O(3) quantum rotors on the square tube

Each site of the infinite square tube (four legs, joined by a ring of rungs at every step) has a unit vector n with 3 components, whose squared angular momentum L² has levels l(l + 1). A site has 2 leg bonds and 2 rung bonds.
H = ½ Σ L_i² − (1/3) Σ_leg n_i·n_j − (2/3) Σ_rung n_i·n_j.
Bound the ground-state energy per site, e.

Bounds are rounded outwards (lower ones down, upper ones up). Gaps come from the printed bounds.

Write the coupling as −n·γn, where the matrix γ has 1/6 on leg bonds and 1/3 on rung bonds. Then −1 ≤ γ ≤ 1, and dropping L² gives e ≥ −1. Next give each bond the share |γ_ij| of its ends' kinetic energy. Its ground state is rotation invariant, and there it is |γ_ij| times the pendulum L² − 2 cos θ, with cos θ = n_i·n_j, which is tridiagonal on the zonal harmonics C_l, since cos θ C_l = ((l + 1)C_(l+1) + l C_(l−1))/(2l + 1). Its off-diagonal entries are negative, so putting any positive numbers in place of the C_l bounds it by the least ratio of a row's value to its C_l. Successive ratios C_l/C_(l−1) = 0.279, 0.124, 0.0751, 1, 1, … give at least −0.5581. The shares add up to ½ per site, so e ≥ −0.280.

Completing a square gives L_i² ≥ div F_i − F_i² for any tangent field F_i. For a matrix B = b(γ), let F_i be the part of (Bn)_i tangent to the sphere, and s = n_i·(Bn)_i. Then L_i² ≥ 2(B_ii − s) + s² − (Bn)_i², and s² − 2s ≥ −1. What is left of H is a quadratic form in unit vectors, which its extreme eigenvalue bounds, so
e ≥ tr b − 1/2 − ½ max(b² + 2γ),
with the trace taken per site and the maximum over −1 ≤ γ ≤ 1. Closed walks, with steps u = 1/6 and v = 1/3, give tr γ² = 2u² + 2v² = 5/18, tr γ⁴ = 6u⁴ + 24u²v² + 8v⁴ = 115/648 and tr γ⁶ = 20u⁶ + 180u⁴v² + 240u²v⁴ + 32v⁶ ≈ 0.142, while tr γ = tr γ³ = tr γ⁵ = 0.
b = 1.381 − 0.724γ has tr b = 1.381 and b² + 2γ = 1.907161 + 0.000312γ + 0.524176γ² ≤ 2.4317, so e ≥ −0.335.
b = 1.46 − 0.765γ − 0.284γ² has tr b ≈ 1.38111 and b² + 2γ = 2.1316 − 0.2338γ − 0.244055γ² + 0.43452γ³ + 0.080656γ⁴ ≤ 2.169, so e ≥ −0.204.
b = 1.451 − 0.689γ − 0.276γ² − 0.162γ³ has tr b ≈ 1.37433 and b² + 2γ = 2.105401 + 0.000522γ − 0.326231γ² − 0.089796γ³ + 0.299412γ⁴ + 0.089424γ⁵ + 0.026244γ⁶ ≤ 2.1055, so e ≥ −0.179.
The spherical model's b = √(2.0144 − 2γ) has tr b ≥ 1.3488 by Gauss quadrature, so e ≥ −0.159.

From above, independent rotors with |ψ|² = exp(κ cos θ) have ⟨cos θ⟩ = m(κ) = coth κ − 1/κ and energy ¼κm − m². At κ = 1.5, m = 0.4381 and e ≤ −0.027. Let h = 2γn. The Jastrow state |ψ|² = exp(½β Σ n·h) has, by parts, the energy (¼β − ½)⟨n·h⟩. Take β = 0.84. Given the neighbours, n·h has the mean |h|m(β|h|). As m(x)/x falls, |h| ≤ 2, and ⟨h²⟩ ≥ 10/9 by Griffiths' inequality, ⟨n·h⟩ ≥ (5/9)m(1.68) ≥ 0.2648, and e ≤ −0.076. Let |ψ|² be the distribution of the directions of Gaussian vectors, each component with covariance R = (2 + 0.29 − 2γ)^(−1/2). Their correlation ρ ≥ 0.1203 and 0.2064 across bonds gives ⟨n_i·n_j⟩ = (8/(3π))ρ ₂F₁(½, ½; 5/2; ρ²) ≥ 0.1022 and 0.1759. The kinetic energy is ⅛ of the Fisher information under rotations, which forgetting the lengths can't raise. So it is at most ¾(R_ii (R⁻¹)_ii − 1) ≤ 0.08030, and e ≤ 0.08030 − 1/3 × 0.1022 − 2/3 × 0.1759 ≤ −0.071.

The table collects the lower bounds, by the degree of b. Gaps to −0.076 are relative to the best trial state's |e|, 0.076.
method | e ≥ | gap | seconds
single bonds | −0.280 | 268% | –
degree 1 | −0.335 | 341% | 0.008
degree 2 | −0.204 | 168% | 0.01
degree 3 | −0.179 | 136% | 0.01
degree 5 | −0.165 | 117% | 0.02
degree 8 | −0.161 | 112% | 0.05
square root | −0.159 | 109% | 0.3
So −0.159 ≤ e ≤ −0.076. Second-order perturbation theory gives −(1/9 + 4/9)/6 ≈ −0.093, which isn't excluded. Spin waves give −1 + 1.341 ≈ 0.34, above a trial state.

With N components, the coupling scaled as N(N − 1), and the better lower bound's gap relative to the size of the upper bound:
N | factor | e ≥ (bonds) | e ≥ (square root) | e ≤ | state | gap
2 | 1/3 | −0.0958 | −0.0712 | −0.0261 | Jastrow | 173%
5 | 10/3 | −0.908 | −0.430 | −0.271 | Gaussian | 59%
9 | 12 | −3.21 | −1.38 | −1.07 | Gaussian | 29%
16 | 40 | −10.57 | −4.31 | −3.75 | Gaussian | 15%
32 | 496/3 | −43.36 | −17.14 | −16.01 | Gaussian | 7.1%